Do the doublet and quartet cross? 7 electrons in 6 orbitals of the isocyanato radical with its N–C bond stretched to 1.70 Å, and a second shape

The isocyanato radical (CNO, SMILES [N]=C=O), with its N–C bond stretched from 1.20 to 1.70 Å. It lies along z. Bond lengths in Å: C–O 1.16. We keep 7 electrons in 6 localized ROHF/def2-SVP orbitals of the doublet, and freeze the other 14. Filled in the mean field: 1 = s(N), 2 = πy(C–O), 3 = px(N). Half filled: 4 = py(N). Empty: 5 = σ*(N–C), 6 = πy*(C–O).
H = Σ h_pq E_pq + ½ Σ (pq|rs) (E_pq E_rs − δ_qr E_ps), where E_pq = a†_p↑ a_q↑ + a†_p↓ a_q↓. It is defined by these rounded integrals, in millihartree, with h_pq = h_qp and (pq|rs) = (qp|rs) = (rs|pq). Any others are small, and are set to zero.
h11 = −3629, h22 = −2354, h33 = −3114, h44 = −3187, h55 = −3058, h66 = −2138, h15 = −65, h24 = −65, h26 = −83, h46 = 199
(11|11) = 695, (11|22) = 197, (11|33) = 609, (11|44) = 637, (11|55) = 616, (11|66) = 273, (22|22) = 638, (22|33) = 219, (22|44) = 216, (22|55) = 264, (22|66) = 515, (33|33) = 602, (33|44) = 566, (33|55) = 571, (33|66) = 294, (44|44) = 653, (44|55) = 590, (44|66) = 295, (55|55) = 681, (55|66) = 371, (66|66) = 555
(13|13) = 116, (14|14) = 124, (15|15) = 100, (16|16) = 9, (24|24) = 8, (25|25) = 4, (26|26) = 137, (34|34) = 30, (35|35) = 30, (45|45) = 32, (46|46) = 32, (56|56) = 22
(11|15) = −33, (11|24) = 22, (11|26) = 35, (11|46) = −93, (22|15) = 32, (22|24) = −38, (22|26) = −105, (22|46) = 57, (33|15) = 21, (33|24) = 20, (33|26) = 39, (33|46) = −68, (44|15) = 19, (44|24) = 23, (44|26) = 37, (44|46) = −89, (55|15) = 44, (55|24) = 24, (55|26) = 64, (55|46) = −59, (66|15) = 46, (66|24) = −6, (66|26) = 27, (66|46) = 45
(13|35) = 18, (14|16) = −31, (14|45) = 19, (14|56) = −7, (15|26) = 11, (15|46) = 9, (16|56) = 5, (24|26) = 29, (24|46) = −6, (25|56) = 8, (26|46) = −5, (34|36) = −6, (45|56) = −5

H′ is for the same electrons at another shape. The isocyanato radical (CNO, SMILES [N]=C=O), with its N–C bond stretched from 1.20 to 2.10 Å. It lies along z. Bond lengths in Å: C–O 1.16. We keep 7 electrons in 6 localized ROHF/def2-SVP orbitals of the doublet, and freeze the other 14. Filled in the mean field: 1 = s(N), 2 = πy(C–O), 3 = px(N). Half filled: 4 = py(N). Empty: 5 = pz(N), 6 = πy*(C–O).
H′ has the same form, plus the constant 96 for the change in the energy of the nuclei and frozen electrons:
h11 = −3704, h22 = −2183, h33 = −3201, h44 = −3250, h55 = −3250, h66 = −1869, h15 = 62, h24 = −24, h26 = −40, h46 = 107
(11|11) = 683, (11|22) = 176, (11|33) = 648, (11|44) = 662, (11|55) = 663, (11|66) = 226, (22|22) = 644, (22|33) = 178, (22|44) = 177, (22|55) = 201, (22|66) = 519, (33|33) = 663, (33|44) = 609, (33|55) = 614, (33|66) = 227, (44|44) = 692, (44|55) = 628, (44|66) = 228, (55|55) = 707, (55|66) = 267, (66|66) = 569
(13|13) = 132, (14|14) = 135, (15|15) = 129, (26|26) = 137, (34|34) = 34, (35|35) = 34, (45|45) = 35, (46|46) = 6, (56|56) = 8
(11|15) = 6, (11|24) = 9, (11|26) = 31, (11|46) = −42, (22|15) = −25, (22|24) = −16, (22|26) = −113, (22|46) = 23, (33|15) = −10, (33|24) = 8, (33|26) = 30, (33|46) = −37, (44|15) = −10, (44|24) = 9, (44|26) = 31, (44|46) = −45, (55|15) = −19, (55|24) = 9, (55|26) = 41, (55|46) = −36, (66|15) = −38, (66|24) = −4, (66|26) = 26, (66|46) = 22
(13|35) = −8, (14|16) = −13, (14|45) = −8, (15|26) = −9, (15|46) = −5, (24|26) = 11

Do the lowest doublet and quartet levels change places between the two shapes? Prove the answer. Only the symmetries named below are compared. The answer is for these Hamiltonians, not the real molecule. The exact low levels and their states were computed first, by diagonalization. No proof relies on them, but they were used to pose the problem, and help to choose the symmetry, where to start and which bounds to try or keep. A ket such as |2u2d0u⟩ is the normalized, spin-adapted configuration with those occupations n1, n2, …, where u and d are single electrons that raise and lower the running spin by ½ (Condon–Shortley phases, creators in orbital order). Numbers are shown rounded, so 0.00 need not be exactly zero, and bounds are rounded outwards. Any number whose inputs aren't all shown comes from unrounded values, and a list of the lowest or largest may stop within a tie.

Setting up
Every term of H conserves the parity of n3 and of n1 + n5. ²E₁ ≤ ²E₂ ≤ … are the levels of H on the 59 doublet configurations of 7 electrons with n3 even and n1 + n5 even.
Measure energies from ⟨222u00|H|222u00⟩ = −12902. The mean field of |222u00⟩, F_pq = h_pq + Σ_r n_r [(pq|rr) − ½(pr|rq)], has F11 = −863, F22 = −672, F33 = −421, F44 = −184.5, F55 = 284, F66 = 159 and F46 = −45.5, with the rest at most 7.5 in size.
The lowest diagonal energies:
  |222u00⟩ at 0
  ⟨22020u|H|22020u⟩ = F44 + F66 − 2F33 + (33|33) + ½(44|44) − 2(33|44) − 2(33|66) + (44|66) + (34|34) − ½(46|46) = −184.5 + 159 + 2·421 + 602 + ½·653 − 2·566 − 2·294 + 295 + 30 − ½·32 = 334 (px(N)² → py(N) πy*)
  |22200u⟩ at 391, |2u2d0u⟩ at 396.5
⁴E₁ ≤ ⁴E₂ ≤ … are the levels of H on the 26 quartet configurations of 7 electrons with n3 odd and n1 + n5 odd.
The lowest diagonal energies:
  ⟨22uuu0|H|22uuu0⟩ = F55 − F33 − (33|55) − ½(34|34) − ½(45|45) = 284 + 421 − 571 − ½·30 − ½·32 = 103 (px(N) → σ*)
  |2uduuu⟩ at 513.5, |2uuudu⟩ at 528, |2uuduu⟩ at 537, |22u0uu⟩ at 557
Every term of H′ conserves the parity of n3 and of n1 + n5. ²E′₁ ≤ ²E′₂ ≤ … are the levels of H′ on the 59 doublet configurations of 7 electrons with n3 even and n1 + n5 even. In the working for a level of H′, every H and integral refers to H′. The mean field of |222u00⟩ in H′ has F11 = −910.5, F22 = −654, F33 = −426, F44 = −177, F55 = 153.5, F66 = 163 and F46 = −25.5, with the rest at most 1.5 in size.
The lowest diagonal energies:
  |222u00⟩ at 33
  ⟨220u20|H′|220u20⟩ = 33 + 2F55 − 2F33 + (33|33) + (55|55) − 4(33|55) + 2(35|35) = 33 + 2·153.5 + 2·426 + 663 + 707 − 4·614 + 2·34 = 174 (px(N)² → pz(N)²)
  |2u2d0u⟩ at 399.5, |22020u⟩ at 467, |22200u⟩ at 494
⁴E′₁ ≤ ⁴E′₂ ≤ … are the levels of H′ on the 84 quartet configurations of 7 electrons.
The lowest diagonal energies:
  ⟨22uuu0|H′|22uuu0⟩ = 33 + F55 − F33 − (33|55) − ½(34|34) − ½(45|45) = 33 + 153.5 + 426 − 614 − ½·34 − ½·35 = −36 (px(N) → pz(N))
  |2u2u0u⟩ at 328, |2uu20u⟩ at 333, |u22uu0⟩ at 349, |u2u2u0⟩ at 355

Second-order estimates
A configuration with coupling r that lies Δ higher should lower a state by the gain √(Δ²/4 + r²) − Δ/2 ≈ r²/Δ. Summed gains steer the work but prove nothing:
  ²E₁ from |222u00⟩: 0 − 17 for |202u02⟩ (r = 137, Δ = 1069) − 7.1 for |022u20⟩ (r = 100, Δ = 1406) − 4.9 for the rest = −29
  ⁴E₁ from |22uuu0⟩: 103 − 17 for |20uuu2⟩ (r = 137, Δ = 1115) − 4.1 for |u2uu20⟩ (r = −50, Δ = 602) − 4.3 for the rest = 78
  ²E′₁ from |222u00⟩: 33 − 18 for |202u02⟩ (r = 137, Δ = 1045) − 14.6 for |022u20⟩ (r = 129, Δ = 1124) − 8.5 for the rest = −8
  ⁴E′₁ from |22uuu0⟩: −36 − 17 for |20uuu2⟩ (r = 137, Δ = 1071) − 0.96 for |u2uu20⟩ (r = 21, Δ = 460) − 0.96 for the rest = −55

So try to prove ⁴E₁ − ²E₁ > 0, which takes a lower bound on ⁴E₁ and an upper bound on ²E₁.

A trial state for ²E₁
Let ψ be the normalized lowest state in a trial space of selected configurations, with the mean μ (an upper bound), the residual r = (H − μ)ψ and the variance σ² = |r|². Select |222u00⟩. Then μ = 0.0 and σ² = 32900.

A lower bound on ⁴E₁
The bootstrap bounds an operator from below by writing it, at fixed electron number and spin, as a constant plus spin-summed squares |O|² = O†O of combinations of aa, a†a† or a†a (the P, Q and G conditions). Its certificates are checked exactly but not printed. The bootstrap of H itself gives ⁴E₁ ≥ 72.3. Below, P†_pq creates a normalized singlet pair. In |22uuu0⟩ the squares add up to 30.7, with 5 from densities, 2 from spin densities, 16 from hole pairs and the rest from electron pairs. That includes 14 from 498|P†_22 − 0.4P†_26 + 0.2P†_66 + …|² and 4.0 from 55|E_26 + 0.7E_15 + 0.2(n5 − 1) + 0.2n6 + 0.2E_62 + …|².

Hence ⁴E₁ − ²E₁ ≥ 72.3 + 0 = 72.3, which is above 0. At the first shape the doublet is lower.

So try to prove ⁴E′₁ − ²E′₁ < 0, which takes an upper bound on ⁴E′₁ and a lower bound on ²E′₁.

A trial state for ⁴E′₁
Select |22uuu0⟩. Then μ = −36.0 and σ² = 19900.

A lower bound on ²E′₁
The bootstrap of H′ itself gives ²E′₁ ≥ −9.4. In |222u00⟩ the squares add up to 42.4, with 11 from densities, 2 from spin densities, 23 from hole pairs and the rest from electron pairs. That includes 13 from 459|P†_11 + 0.3P†_33 + 0.3P†_44 − 0.2P†_22 + 0.2P†_55 + …|² and 9.9 from 516|P†_22 − 0.2P†_26 + 0.2P†_11 + 0.14P†_66 + …|².

Hence ⁴E′₁ − ²E′₁ ≤ −36 + 9.4 = −26.6, which is below 0. At the second shape the quartet is lower. So they change places.